Blume–Emery–Griffiths model on the fcc lattice, with J₁, K₁ and D

The infinite fcc lattice consists of the integer points (x, y, z) with x + y + z even, with metric R² = x² + y² + z². Each site has a spin S = 0 or ±1, and H = Σ J SᵢSⱼ + Σ K Sᵢ²Sⱼ² + Σ D Sᵢ², counting each pair once, with couplings labelled by symmetry class.

class | R² | example | pairs per site
1 | 2 | (0,0,0) to (1,1,0) | 6

Bound the ground-state energy per site, E₀, for (J₁, K₁, D) = (1, 1, −1), (−8, 9, −7), (−3, 1, 1) and (4, −1, −1).

With spatial averages Q = ⟨S²⟩, C = ⟨SᵢSⱼ⟩ and X = ⟨Sᵢ²Sⱼ²⟩, the energy per site is E = 6J₁C₁ + 6K₁X₁ + DQ. An inequality that holds in every state of a small cluster can be averaged over all the cluster's symmetry images. That makes it a linear constraint on these moments in any configuration, periodic or not. Below, a, b, c, … are the values on a cluster's sites, in order, and brackets give the classes of their pairs. Each step adds a constraint that the last optimum violates, and minimizes E again. The steps were picked from a wider search, with the final certificate known.

For (1, 1, −1), E = −Q + 6C₁ + 6X₁. Term by term, E ≥ −7 at the moments (Q, C₁, X₁) = (1, −1, 0).
On the pair a (0,0,0), b (1,1,0) [in class 1], ab + a²b² ≥ 0 in all 3² states, so L₁ = C₁ + X₁ ≥ 0. It was −1 at the last optimum; now linear programming gives E ≥ −1 at (1, −1, 1).
On the equilateral triangle a (0,0,0), b (1,1,0), c (1,0,1) [all pairs in class 1], 2a² + 2b² + 2c² + 3ab + 3ac + 3bc − a²b² − a²c² − b²c² ≥ 0 in all 3³ states, so L₂ = 2Q + 3C₁ − X₁ ≥ 0. It was −2, but (1, −1/2, 1/2) still reaches −1.
On the sites of L₁, −a² − b² + a²b² ≥ −1 in all 3² states, so L₃ = 1 − 2Q + X₁ ≥ 0. It was −1/2; now E ≥ −2/3 at (2/3, −1/3, 1/3).
On the regular tetrahedron a (0,0,0), b (1,1,0), c (1,0,1), d (0,1,1), add these lines, whose means follow the arrows:
  a² + b² + c² + d² → 4Q
  2(ab + ac + ad + bc + bd + cd) → 12C₁
Over 3⁴ states the least sum is 0, so L₄ = Q + 3C₁ ≥ 0. It was −1/3; now E ≥ −3/5 at (3/5, −1/5, 1/5).
On the sites of L₂, −a² − b² − c² + a²b² + a²c² + b²c² ≥ −1 in all 3³ states, so L₅ = 1 − 3Q + 3X₁ ≥ 0. It was −1/5; now E ≥ −1/2 at (1/2, −1/6, 1/6).
The certificate is E + 1/2 = (9/2)L₁ + (1/2)L₄ + (1/2)L₅, in which no term is negative. From above, a search of periodic cells suggests S = −1 at (0,0,0); S = +1 at (0,1,1); otherwise S = 0, with periods (2,0,0), (0,2,0), (0,0,2) (4-site cell). Per cell SᵢSⱼ sums to −4 over 24 pairs, which matches the optimum, so E₀ = −1/2.
Relative to the ordering energy (a uniformly random configuration’s energy minus this one’s), 2 + 1/2 = 5/2, the gap went 260%, 20%, 20%, 6.7%, 4.0%, 0, and dropping one constraint reopens it to 20% (L₁), 6.7% (L₄) or 4.0% (L₅). For general couplings the multipliers are (18K₁ + 3D − 6J₁)/2 on L₁, (6J₁ − 6K₁ − D)/2 on L₄ and (2J₁ − 2K₁ − D)/2 on L₅. Varying D alone, the proof holds for −4 ≤ D ≤ 0. Above 0 the structure is beaten by S = 0 everywhere, with moments (0, 0, 0).

For (−8, 9, −7), E = −7Q − 48C₁ + 54X₁. With L₁ to L₅, E ≥ −151/3 at (1/3, 1, 0).
On the sites of L₁, −ab + a²b² ≥ 0 in all 3² states, so L₆ = −C₁ + X₁ ≥ 0. It was −1; now E ≥ −8/3 at (2/3, 1/3, 1/3).
On the sites of L₄, add:
  −2(a² + b² + c² + d²) → −8Q
  a²b² + a²c² + a²d² + b²c² + b²d² + c²d² → 6X₁
Over 3⁴ states the least sum is −3, so L₇ = 3 − 8Q + 6X₁ ≥ 0. It was −1/3; now E ≥ −5/2 at (1/2, 1/6, 1/6).
The certificate is E + 5/2 = L₅ + 48L₆ + (1/2)L₇. Take S = −1 where y ≡ 0 mod 2; otherwise S = 0 (2-site cell). Per cell SᵢSⱼ sums to 2 over 12 pairs, which matches the optimum, so E₀ = −5/2.
Relative to the ordering energy, 58/3 + 5/2 = 131/6, the gap went 219%, 0.76%, 0, and dropping one constraint reopens it to 0.57% (L₅), 219% (L₆) or 0.76% (L₇). As Q = 1/2 + L₅ − (1/2)L₇, any configuration within ε of E₀ has 1/2 − ε ≤ Q ≤ 1/2 + ε.

For (−3, 1, 1), E = Q − 18C₁ + 6X₁. With L₁ to L₇, E ≥ −12 at (0, 1, 1).
On the sites of L₁, the integer N = b−a has ⟨N⟩ = 0 and ⟨N²⟩ = 2Q − 2C₁, so N(N−1) ≥ 0 gives L₈ = Q − C₁ ≥ 0. It was −1; now E ≥ −11 at (1, 1, 1).
The certificate is E + 11 = 6L₆ + L₈ + 11(1 − C₁). Take S = +1 everywhere. Per cell SᵢSⱼ sums to 6 over 6 pairs, which matches the optimum, so E₀ = −11.
Relative to the ordering energy, 10/3 + 11 = 43/3, the gap went 7.0%, 0, and dropping one constraint reopens it to 7.0% (L₈). Dropping just L₆ costs nothing. For general couplings the multipliers are 6K₁ on L₆, D on L₈ and −6J₁ − 6K₁ − D on (1 − C₁). Varying D alone, the proof holds for 0 ≤ D ≤ 12. Above 12 the structure is beaten by S = 0 everywhere, with moments (0, 0, 0).

For (4, −1, −1), E = −Q + 24C₁ − 6X₁. With L₁ to L₈, E ≥ −15 at (1, −1/3, 1).
The certificate is E + 15 = 8L₄ + 9(1 − Q) + 6(1 − X₁). Take S = −1 where y ≡ 0 mod 2; otherwise S = +1 (2-site cell). Per cell SᵢSⱼ sums to −4 over 12 pairs, which matches the optimum, so E₀ = −15.
The simpler choice of S = 0 everywhere has moments (0, 0, 0), so the certificate's nonzero terms are 1 − Q = 1 and 1 − X₁ = 1, and it lies 9·1 + 6·1 = 15 above the lower bound.

The searches whose results were kept took 0.05 s, with candidate clusters and inequalities already listed.